The dipole moment μ_y of triplet HSiO⁻ from energy bounds alone

HSiO⁻ lies in the yz plane, with z pointing from Si to O and H on the +y side. It has Si–H = 1.55 Å, Si–O = 1.62 Å and ∠HSiO = 118°. Ĥ is the Coulomb Hamiltonian of 10 electrons (14 more are frozen) in 8 orbitals: 7a′² 8a′² 2a″² 9a′² 10a′¹ 3a″¹ of Hartree–Fock (ROHF) in aug-cc-pVDZ, and the 2 virtual combinations closest to the STO-3G space. Its rounded integrals define a finite-basis problem, not the continuum one. Energies are in mEh, with totals counted from E(ROHF) = −364.334 Eh. The spin-averaged Fock levels are 7a′ −412 (45% on Si), 8a′ −274 (60% on O), 2a″ −225 (87% on O), 9a′ −217 (86% on O), 10a′ 31 (76% on Si), 3a″ 128, 11a′ 643 (62% on Si) and 12a′ 749 (70% on Si). Percentages are uncertified weights of orbitals on atoms and, below, of vectors in excitations i → a of the ROHF determinant (only the largest are listed).

ψ is the lowest of 768 ³A″ states (in Cs), and A is the dipole moment μ_y, Σqy over all charges q, about the centre of nuclear charge (in D). Operators are projected on these states. Enclose ⟨A⟩ in ψ from the concavity of the lowest energy of Ĥ + λA, using a sharp floor under the second level and these trial states, found anew at each λ in fixed orbitals: Ritz vectors in the Hartree–Fock determinant's Krylov spaces. Bounds are rounded outwards. Widths are taken from the printed bounds; other table entries, intermediate steps and diagnostics use unrounded values.

As exceptions, the worked example's bounds on ⟨A⟩, its δ, each λ* and ratios quoted in the text come from the printed numbers. The Ritz bound U is rounded up, and Temple's L down.

Shell by shell, ROHF gives 3.980 (frozen electrons) − 2×2.847 (7a′) − 2×1.132 (8a′) + 2×0.285 (2a″) + 2×0.434 (9a′) + 2.059 (10a′) + 0.605 (3a″) ≈ 0.12. A's spectrum lies between A₋ = −12.7 and A₊ = 15.9. With ψ as a trial state, the lowest ³A″ level of Ĥ + λ(A − 0.1) obeys E₀(λ) ≤ E₀(0) + λ(⟨A⟩ − 0.1). So ⟨A⟩ is enclosed by a Ritz bound U ≥ E₀(0) and Temple's L = E − σ²/(β − E) ≤ E₀(±λ), where E and σ are a trial state's mean energy and spread. β is the second level (at λ = 0, 89% 9a′ → 10a′) rounded down, and is proved by an untimed Cholesky factorization after lifting the lowest state. λ is in mEh per D.

Krylov 6 (6 functions) has U = −34.97. At λ = 10, L = −36.542 − 13.548²/(116 + 36.542) ≈ −37.75, so ⟨A⟩ ≥ 0.1 + (−37.75 + 34.97)/10 ≈ −0.2. At λ = −5, L = −36.837 − 25.175²/(97 + 36.837) ≈ −41.58, so ⟨A⟩ ≤ 0.1 + (−34.97 + 41.58)/5 ≈ 1.5.
λ | E | σ | β | L | ⟨A⟩
−20 | −54.57 | 48.6 | 69 | −73.66 | ≤ 2.1
−10 | −40.63 | 32.3 | 88 | −48.75 | ≤ 1.5
−5 | −36.84 | 25.2 | 97 | −41.58 | ≤ 1.5
−2 | −35.49 | 21.3 | 102 | −38.80 | ≤ 2.1
−1 | −35.20 | 20.1 | 103 | −38.13 | ≤ 3.3
0 | −34.97 | 19.0 | 105 | −37.56 | –
2 | −34.74 | 17.1 | 107 | −36.79 | ≥ −0.9
5 | −34.91 | 14.9 | 111 | −36.44 | ≥ −0.2
10 | −36.54 | 13.5 | 116 | −37.75 | ≥ −0.2
20 | −44.66 | 16.1 | 121 | −46.23 | ≥ −0.5
50 | −106.64 | 35.4 | 85 | −113.19 | ≥ −1.5

Summed over excited states, the uncertified curvature −E₀″(0) is χ = 2×1.06²/141 (89% 9a′ → 10a′) + 2×1.34²/306 (78% 7a′ → 10a′) + 2×1.53²/421 (32% 10a′ → 11a′) + 2×1.82²/622 (32% 8a′ → 11a′) + … ≈ 0.0776. If the uncertainty δ = U − L(0) = 2.59 and χ stayed constant, ±λ would give a width of 2δ/λ + χλ, which is least, 1.3, at λ* = √(5.18/0.0776) ≈ 8.2. Of the actual 1.7, rounding aside, about 54% comes from the errors of L, 36% from curvature and the rest from the error of U. Upper bounds E cannot replace L: doing so at λ = ±1 would claim [0.252, 0.325], and miss the true 0.348.

For each trial space, trying round λ in a range set by λ*, the excitation gap and A's spread, and with the width in units of 0.225, the distance from ROHF's 0.123 to the uncertified true 0.348:
trial | dimension | ms each | δ | λ* | best λ tried | lower | upper | width
ROHF | 1 | <0.1 | 400 | 100 | ±20 | A₋ | A₊ | 130
Krylov 2 | 2 | 2 | 52 | 37 | ±20 | −3.4 | 6.1 | 42
Krylov 4 | 4 | 3 | 8.0 | 14 | ±10 | −0.9 | 2.4 | 15
Krylov 6 | 6 | 4 | 2.6 | 8.2 | 10, −5 | −0.2 | 1.5 | 7.6
Krylov 8 | 8 | 6 | 1.0 | 5.1 | ±5 | 0.03 | 0.86 | 3.7
Krylov 12 | 12 | 9 | 0.096 | 1.6 | ±2 | 0.23 | 0.50 | 1.2
Krylov 16 | 16 | 12 | 0.011 | 0.53 | ±0.5 | 0.307 | 0.390 | 0.37

From Krylov 6 to Krylov 16, δ shrinks 240-fold and the width 20-fold. The ROHF value, 0.12297, is first excluded by Krylov 12, and Krylov 16 proves that correlation in this space raises ⟨A⟩ by 0.184 to 0.268 D. ⟨A⟩ is positive, as Krylov 8 is the first to prove. Of the uncertified shift, 0.225, changes of occupation (chiefly 7a′ −0.014, 8a′ −0.025, 9a′ −0.019, 11a′ +0.027 and 12a′ +0.018) supply 0.022. The other 0.203 is off-diagonal, A_pq times the density matrix, with its largest terms from 7a′–10a′ (2×2.18×0.0279 ≈ 0.12), 9a′–10a′ (2×0.955×0.0626 ≈ 0.12) and 10a′–11a′ (2×1.91×(−0.0186) ≈ −0.071).

Varying Si–O, with new orbitals but λ kept near its best value above, Krylov 16 gives:
Si–O | ROHF value | β − U | δ | λ | lower | upper
1.40 Å | 0.14 | 196 | 0.0012 | ±0.2 | 0.317 | 0.345
1.62 Å | 0.12 | 140 | 0.011 | ±0.5 | 0.307 | 0.390
1.90 Å | 0.17 | 74 | 0.29 | ±2 | 0.28 | 0.75
2.60 Å | 0.64 | 31 | 0.096 | ±2 | 0.45 | 0.69